Partition function of an Ising spin glass on a 3×3 patch of the triangular lattice

Spins σ = ±1 on sites a to i have H = −ΣJσσ′ over 16 bonds.
J = 1: ae, bc, de, dg, dh, eh, ei, hi
J = −1: ab, ad, bf, cf, fi
J = 3: be, ef
J = −3: gh
Bound ln Z at kT = 2.

Bounds are rounded outwards (lower ones down, upper ones up), and the gaps between them come from the printed numbers.

As a trial state, keep only the tree ad, be, cf, de, ef, eh, gh, hi. Correlations multiply along it, with t₁ = tanh(1/2) = 0.4621 and t₃ = tanh(3/2) = 0.9051, so the other bonds' J⟨σσ⟩ are: ab via de, t₁²t₃; ae via d, −t₁²; bc via ef, −t₁t₃²; bf via e, −t₃²; dg via eh, −t₁²t₃; dh via e, t₁²; ei via h, t₁²; fi via eh, −t₁²t₃. Gibbs–Bogoliubov adds (t₁² − t₃² − t₁²t₃ − t₁t₃²)/T to 9 ln 2 + 5 ln cosh(1/2) + 3 ln cosh(3/2), so ln Z ≥ 8.816. Retuning the tree's correlations gives 8.959, with cf moving most, to −0.21.

If a random tree contains each bond with probability ρ, then H is the mean of tree models with couplings J/ρ, and convexity bounds ln Z from above. With the two trees
ae, be, cf, dg, dh, ef, eh, ei
ab, ad, bc, bf, de, fi, gh, hi
equally likely, ln Z ≤ 9 ln 2 + (13/2) ln cosh(1) + (3/2) ln cosh(3) ≤ 12.522. Weighting all spanning trees by Π|J| makes ρ = |J| times the effective resistance: it runs from 31/103 on bf to 339/412 on gh. The unrounded values give 12.379.

Any n sites can hold Σρ ≤ n − 1, and within that limit the best ρ evens out |J|/ρ. Taking the densest part each time, and then contracting it, gives be, bf, ef, with Σ|J| = 7 for two tree bonds; then gh, with Σ|J| = 3 for one tree bond; then ab, ad, ae, de, dg, dh, eh, ei, fi, hi, with Σ|J| = 10 for four tree bonds; then bc, cf, with Σ|J| = 2 for one tree bond. So ln Z ≤ 9 ln 2 + 2 ln cosh(7/4) + ln cosh(3/2) + 4 ln cosh(5/4) + ln cosh(1) ≤ 12.244, whatever the signs.

Splitting Z by the relative signs of some spins merges them into one, which feels the sum of their fields. Each line bounds one branch's ln Z with its own best ρ, after any constant ΣJσσ′/T among the merged spins.
b = e: field c + d + 2f + h + i; 3/2 + 8 ln 2 + ln cosh(3/2) + 4 ln cosh(9/8) + ln cosh(1) + ln cosh(1/2) ≤ 10.583
b = −e: field −2a + c − d − 4f − h − i; −3/2 + 8 ln 2 + ln cosh(2) + ln cosh(3/2) + 4 ln cosh(5/4) + ln cosh(1) ≤ 9.203
b = e = f: field d + h; 5/2 + 7 ln 2 + ln cosh(3/2) + 2 ln cosh(1) + 2 ln cosh(1/2) ≤ 9.316
b = e = −f: field 2c + d + h + 2i; 1/2 + 7 ln 2 + ln cosh(3/2) + 3 ln cosh(7/6) + ln cosh(1) + ln cosh(1/2) ≤ 8.460
b = −e = f: field −2a − d − h − 2i; −7/2 + 7 ln 2 + ln cosh(3/2) + 4 ln cosh(5/4) ≤ 4.751
b = −e = −f: field −2a + 2c − d − h; 1/2 + 7 ln 2 + ln cosh(3/2) + 3 ln cosh(7/6) + ln cosh(1) + ln cosh(1/2) ≤ 8.460
b = e = f = g: field 2d − 2h; 5/2 + 6 ln 2 + 2 ln cosh(5/4) + 2 ln cosh(1/2) ≤ 8.171
b = e = f = −g: field 4h; 5/2 + 6 ln 2 + ln cosh(2) + 3 ln cosh(1/2) ≤ 8.345
b = e = −f = g: field 2c + 2d − 2h + 2i; 1/2 + 6 ln 2 + 3 ln cosh(4/3) + ln cosh(1) + ln cosh(1/2) ≤ 7.335
b = e = −f = −g: field 2c + 4h + 2i; 1/2 + 6 ln 2 + ln cosh(2) + ln cosh(3/2) + ln cosh(1) + 2 ln cosh(1/2) ≤ 7.514
b = −e = f = g: field −2a − 4h − 2i; −7/2 + 6 ln 2 + ln cosh(2) + ln cosh(3/2) + 2 ln cosh(1) ≤ 3.707
b = −e = f = −g: field −2a − 2d + 2h − 2i; −7/2 + 6 ln 2 + 4 ln cosh(11/8) ≤ 3.635
b = −e = −f = g: field −2a + 2c − 4h; 1/2 + 6 ln 2 + ln cosh(2) + 3 ln cosh(1) + ln cosh(1/2) ≤ 7.406
b = −e = −f = −g: field −2a + 2c − 2d + 2h; 1/2 + 6 ln 2 + 3 ln cosh(4/3) + ln cosh(1) + ln cosh(1/2) ≤ 7.335
The table sums Z over these branches and those of further splits, giving each its own retuned tree for the lower bound. The spins are picked greedily for the upper bound, in an untimed search. Gaps are relative to ln Z − 9 ln 2, which by enumeration is 2.988.
spins merged | ln Z ≥ | ln Z ≤ | gap | time
be | 9.068 | 10.808 | 58% | 0.09 s
bef | 9.187 | 9.937 | 25% | 0.1 s
befg | 9.200 | 9.573 | 12% | 0.2 s
befgd | 9.223 | 9.255 | 1.1% | 0.2 s
befgdh | 9.225 | 9.226 | 0.033% | 0.05 s

Of eight rings of 3 bonds, abe, ade, bef, dgh and efi are frustrated; of eight rings of 4 bonds, adhe, bcfe, dehg and efih are frustrated. Enumeration gives the levels −12 (×6), −10 (×24), −8 (×46), −6 (×52), … and ln Z = 9.226. Bethe's choice ρ = 1 gives 10.366, which the bounds already show to be too high. At other temperatures, without branching, ln Z is bounded as follows.
T | tree ≥ | exact | reweighted ≤
8 | 6.46 | 6.52 | 6.72
4 | 7.07 | 7.21 | 8.04
1 | 13.97 | 14.33 | 22.75
1/2 | 25.47 | 25.86 | 44.70